Ground-state bootstrap of a Fermi–Pasta–Ulam–Tsingou chain with fixed ends

On the whole of ℝ², with ħ = 1, H = ½(p_x² + p_y²) + V and
  V = −0.5[x² + (y − x)² + y²] + 0.5[x³ + (y − x)³ − y³] + 0.1[x⁴ + (y − x)⁴ + y⁴] + (x² + y²).
Bound the ground energy E₀ on both sides.

Bounds, including derived ones, are rounded outwards (lower ones down, upper ones up). Widths and growth factors come from the printed numbers, and keep two significant digits.

Expanded, V = 0.2x⁴ − 0.4x³y + 0.6x²y² − 0.4xy³ + 0.2y⁴ + 1.5x²y − 1.5xy² + xy. The ground state is invariant under (x, y) → (−y, −x). The partial derivatives of V are
  V_x = 0.8x³ − 1.2x²y + 1.2xy² − 0.4y³ + 3xy − 1.5y² + y
  V_y = −0.4x³ + 1.2x²y − 1.2xy² + 0.8y³ + 1.5x² − 3xy + x
Stationarity, ⟨[H, O]⟩ = 0, gives
  O = xp_x: ⟨p_x²⟩ = 0.8⟨x⁴⟩ − 1.2⟨x³y⟩ + 1.2⟨x²y²⟩ − 0.4⟨xy³⟩ + 3⟨x²y⟩ − 1.5⟨xy²⟩ + ⟨xy⟩
  O = p_x: 0.8⟨x³⟩ − 1.2⟨x²y⟩ + 1.2⟨xy²⟩ − 0.4⟨y³⟩ + 3⟨xy⟩ − 1.5⟨y²⟩ + ⟨y⟩ = 0
So E₀ = ⟨ε⟩, with ε = 0.6x⁴ − 1.2x³y + 1.8x²y² − 1.2xy³ + 0.6y⁴ + 3.75x²y − 3.75xy² + 2xy.

Every state has ⟨O†O⟩ ≥ 0, and the ground state also has ⟨O†[H, O]⟩ ≥ 0, as O cannot lower its energy. For O = ∂_x + W, with a polynomial W, these are ⟨P⟩ ≥ 0 and ⟨N⟩ ≥ 0, where
  P = xV_x + W² − W_x, N = ½V_xx − 2WV_x + 0.5|∇W|², and likewise in the other variables.

From below:
  O = ∂_x − 0.9 + 0.1x + 0.9y + 0.6x² − 0.5xy: P₁ = 1.16x⁴ − 1.8x³y + 1.45x²y² − 0.4xy³ + 0.12x³ + 3.98x²y − 2.4xy² − 1.07x² + 2.08xy + 0.81y² − 1.38x − 1.12y + 0.71
  O = ∂_y + 0.9 + 0.9x + 0.1y + 0.5xy − 0.6y²: P₂ = −0.4x³y + 1.45x²y² − 1.8xy³ + 1.16y⁴ + 2.4x²y − 3.98xy² − 0.12y³ + 0.81x² + 2.08xy − 1.07y² + 1.12x + 1.38y + 0.71
  ε − 0.51P₁ − 0.51P₂ = 0.0084x⁴ − 0.078x³y + 0.321x²y² − 0.078xy³ + 0.0084y⁴ − 0.0612x³ + 0.4962x²y − 0.4962xy² + 0.0612y³ + 0.1326x² − 0.1216xy + 0.1326y² + 0.1326x − 0.1326y − 0.7242
This equals −0.77 + vᵀGv, where the positive pivots of G's Gaussian elimination show that it is a sum of squares:
  v = (y², xy, x², y, x, 1), G = [0.0084, −0.039, 0.00648, 0.0306, −0.0288, −0.0155; −0.039, 0.30804, −0.039, −0.2193, 0.219, 0.0932; 0.00648, −0.039, 0.0084, 0.0291, −0.0306, −0.0155; 0.0306, −0.2193, 0.0291, 0.1636, −0.154, −0.0663; −0.0288, 0.219, −0.0306, −0.154, 0.1636, 0.0663; −0.0155, 0.0932, −0.0155, −0.0663, 0.0663, 0.0458], pivots ≈ 0.0084, 0.13, 0.0028, 0.0052, 0.0039, 0.0048
Hence E₀ ≥ −0.77.

From above:
  O = ∂_x + 2.3x + 0.3y: N₃ = −3.68x⁴ + 5.04x³y − 4.8x²y² + 1.12xy³ + 0.24y⁴ − 13.8x²y + 5.1xy² + 0.9y³ + 1.2x² − 5.8xy + 1.5y + 2.69
  O = ∂_y + 0.3x + 2.3y: N₄ = 0.24x⁴ + 1.12x³y − 4.8x²y² + 5.04xy³ − 3.68y⁴ − 0.9x³ − 5.1x²y + 13.8xy² − 5.8xy + 1.2y² − 1.5x + 2.69
  −ε − 0.2N₃ − 0.2N₄ − 0.1V_x + 0.1V_y = 0.088x⁴ − 0.032x³y + 0.12x²y² − 0.032xy³ + 0.088y⁴ + 0.06x³ + 0.27x²y − 0.27xy² − 0.06y³ − 0.09x² − 0.28xy − 0.09y² + 0.4x − 0.4y − 1.076
This equals −2 + vᵀGv:
  v = (y², xy, x², y, x, 1), G = [0.088, −0.016, −0.0035, −0.03, −0.0727, −0.162; −0.016, 0.127, −0.016, −0.0623, 0.0623, −0.024; −0.0035, −0.016, 0.088, 0.0727, 0.03, −0.162; −0.03, −0.0623, 0.0727, 0.234, −0.116, −0.2; −0.0727, 0.0623, 0.03, −0.116, 0.234, 0.2; −0.162, −0.024, −0.162, −0.2, 0.2, 0.924], pivots ≈ 0.088, 0.12, 0.086, 0.14, 0.0054, 0.068
Hence E₀ ≤ 2.

Give weight 1 to x and y and weight 2 to each momentum. Both conditions, for all O up to a total weight, and stationarity, for products of two such O, form a semidefinite program in the moments. Its least and greatest ⟨H⟩ bound E₀, and its duals are checked exactly. The width between the bounds is relative to the zero-point energy, E₀ − min V ≈ 2.66.

constraints | free moments | lower | upper | width | seconds
⟨V⟩ with position moments only | 8 | −3.2920 | none | — | 0.02
weight 2, without ⟨O†[H, O]⟩ ≥ 0 | 7 | −0.74 | none | — | 0.02
weight 2 (8 operators) | 9 | −0.74 | 1.26 | 0.75 | 0.03
weight 3 (16 operators) | 19 | −0.6380 | −0.19 | 0.17 | 0.06
weight 4 (30 operators) | 29 | −0.63193 | −0.609 | 0.0086 | 0.2
weight 5 (50 operators) | 47 | −0.6316150 | −0.631599 | 6.0×10⁻⁶ | 0.9
weight 6 (80 operators) | 64 | −0.63161262 | −0.63161258 | 1.5×10⁻⁸ | 2

Trial states give E₀ ≤ −0.610 (Hartree product) and E₀ ≤ −0.63161260 (44 oscillator states a variable). The bootstrap's upper bound passes the first at weight 5.

With constraints left out at weight 5, each bound's distance from the opposite end of the best interval, [−0.63161262, −0.63161260], grows by the factor in brackets:

restriction | lower | upper
momenta appear in no product | −0.6336 (×830) | 0.81 (×1.1×10⁵)
no product of two momenta | −0.631696 (×35) | −0.615 (×1200)
no O above weight 2 mixes variables | −0.6338 (×910) | −0.39 (×18000)
⟨O†[H, O]⟩ ≥ 0 only to weight 4, stationarity kept | −0.63193 (×130) | −0.609 (×1700)
⟨O†O⟩ only to weight 4 | −0.631629 (×6.8) | −0.63133 (×21)

The same constraints bound other means. The further columns are uncertified.

mean of | certified at weight 5 | a loose optimum at weight 2, without ⟨O†[H, O]⟩ ≥ 0 | Hartree product state
x | [1.23508, 1.23512] | 0.60 | 1.26
x² | [1.75022, 1.75027] | 1.47 | 1.78
xy | [−1.55341, −1.55335] | −0.87 | −1.58
x⁴ | [4.37079, 4.37095] | 3.49 | 4.47
p_x² | [1.20211, 1.20218] | 0.58 | 1.24

The covariance of x and y is in [−0.02799, −0.02782], so they are anticorrelated. O = x + y − 0.42x² + 0.42y² + 0.07x³ − 0.04x²y − 0.04xy² + 0.07y³ has zero mean, ⟨O[H, O]⟩ ≤ 0.1694 and ⟨O²⟩ ≥ 0.0693, so E₁ − E₀ ≤ 2.445 (diagonalization gives 1.574). The harmonic approximation min V + ½Σω, with min V ≈ −3.292 and ω ≈ 2.80, 2.91, gives −0.437, which is provably too high.